Stretching zero-point energy of HgCl₂

Consider the 2 bonds of HgCl₂, leaving out all other motion: 1 and 2 are Hg–Cl (2.284 Å, a = 1.48 Å⁻¹). With Δrᵢ a bond's extension and aᵢ its Morse parameter, let xᵢ = aᵢΔrᵢ ∈ ℝ, pᵢ = −i∂/∂xᵢ and yᵢ = 1 − exp(−xᵢ). Wilson's kinetic matrix and B3LYP/def2-TZVPP force constants, rounded and without couplings under 0.4%, give symmetric matrices g and f. In cm⁻¹, H = p·gp + y·fy, with

p·gp = 1.24(p₁² + p₂²) − 0.37p₁p₂,
y·fy = 27200(y₁² + y₂²).

Bound its lowest eigenvalue E. All claims are about this model, not about experiment.

Bounds, including any figure marked "at least" or "at most", are rounded outwards (lower ones down, upper ones up); within lower bounds, ε and d·η/2 are rounded up, and the bonds' energies down, while the full N is shrunk slightly. The percentages below come from the printed numbers.

Uncoupled, each bond would be a Morse oscillator with energy √(gᵢᵢfᵢᵢ) − gᵢᵢ/4, in all 2·183.342 = 366.684. Since |2gᵢⱼpᵢpⱼ| ≤ ε(gᵢᵢpᵢ² + gⱼⱼpⱼ²) for ε = |gᵢⱼ|/√(gᵢᵢgⱼⱼ), and likewise for f, paying for the cross terms leaves the shares (0.85, 0.85) of the gᵢᵢ and (1, 1) of the fᵢᵢ. So E ≥ 2·169.05 = 338.1, and with one quantum in bond 1 the next level is at least 674.63.

Completing a square with any vector field F(x) gives p·gp ≥ div F − F·g⁻¹F. Take F = N(y − η) for a matrix N with diagonal d, so that div F = Σdᵢ(1 − yᵢ), and put η = f⁻¹d/2. What remains is a quadratic form, and

E ≥ tr N − d·η/2 whenever f − Nᵀg⁻¹N ⪰ 0.

For N = diag(169.3, 169.3) that matrix has the pivots 3560, 63.2, and E ≥ 338.6 − 0.53. The choice N = √(gf) makes the matrix vanish. Its trace is half the sum of the harmonic frequencies 338.8, 393.8, which before their rounding is at least 366.2745. It has d = (183.14, 183.14) and η = (0.00337, 0.00337), whose unrounded values give d·η/2 ≤ 0.6166. A rounded version that passes the test exactly is N = [183.13, −13.74; −13.74, 183.13], which gives 365.643.

From above, take the product of exp(−bᵢ(1 − mᵢ)xᵢ + bᵢyᵢ), with b = (148.1, 148.1) and means ⟨y⟩ = m = (0.00338, 0.00338). Its energy is 183.02 (kinetic) + 183.04 (variances) + 0.62 (m·fm). Ritz's method multiplies it by polynomials in y. Each distance below is to the best opposite bound, 365.659212 or 365.659214, relative to the anharmonic correction 0.6166.

method | bound | distance | time
N diagonal | ≥ 338.07 | 4470% | 20 ms
N full (4 entries) | ≥ 365.6579 | 0.21% | 5 ms
degree 0 (1 function) | ≤ 366.7 | 169% | 10 ms
degree 2 (6 functions) | ≤ 365.6644 | 0.84% | 10 ms
degree 4 (15 functions) | ≤ 365.659253 | 0.0066% | 10 ms
degree 6 (28 functions) | ≤ 365.659214 | 0.00032% | 10 ms

Temple's inequality, with the variance 0.0004614 at degree 6 and the next level's bound 674.63, gives E ≥ 365.659212. That beats the full N. So 365.659212 ≤ E ≤ 365.659214 for HgCl₂, and the uncoupled value is too high by at least 1.0.

Relative to the diagonal, bonds 1 and 2 are coupled by −0.149 in g and 0 in f, and their y's have correlation −0.075 in the Ritz state. Ignoring it costs at most 28 from below (N diagonal) and at most 1.1 from above (a product).

Gaps and ratios use the printed bounds unless stated. Intermediate decimals and uncertified values are each rounded from full precision. The final lower bound is from Temple's inequality. The rounded N that is printed proves less.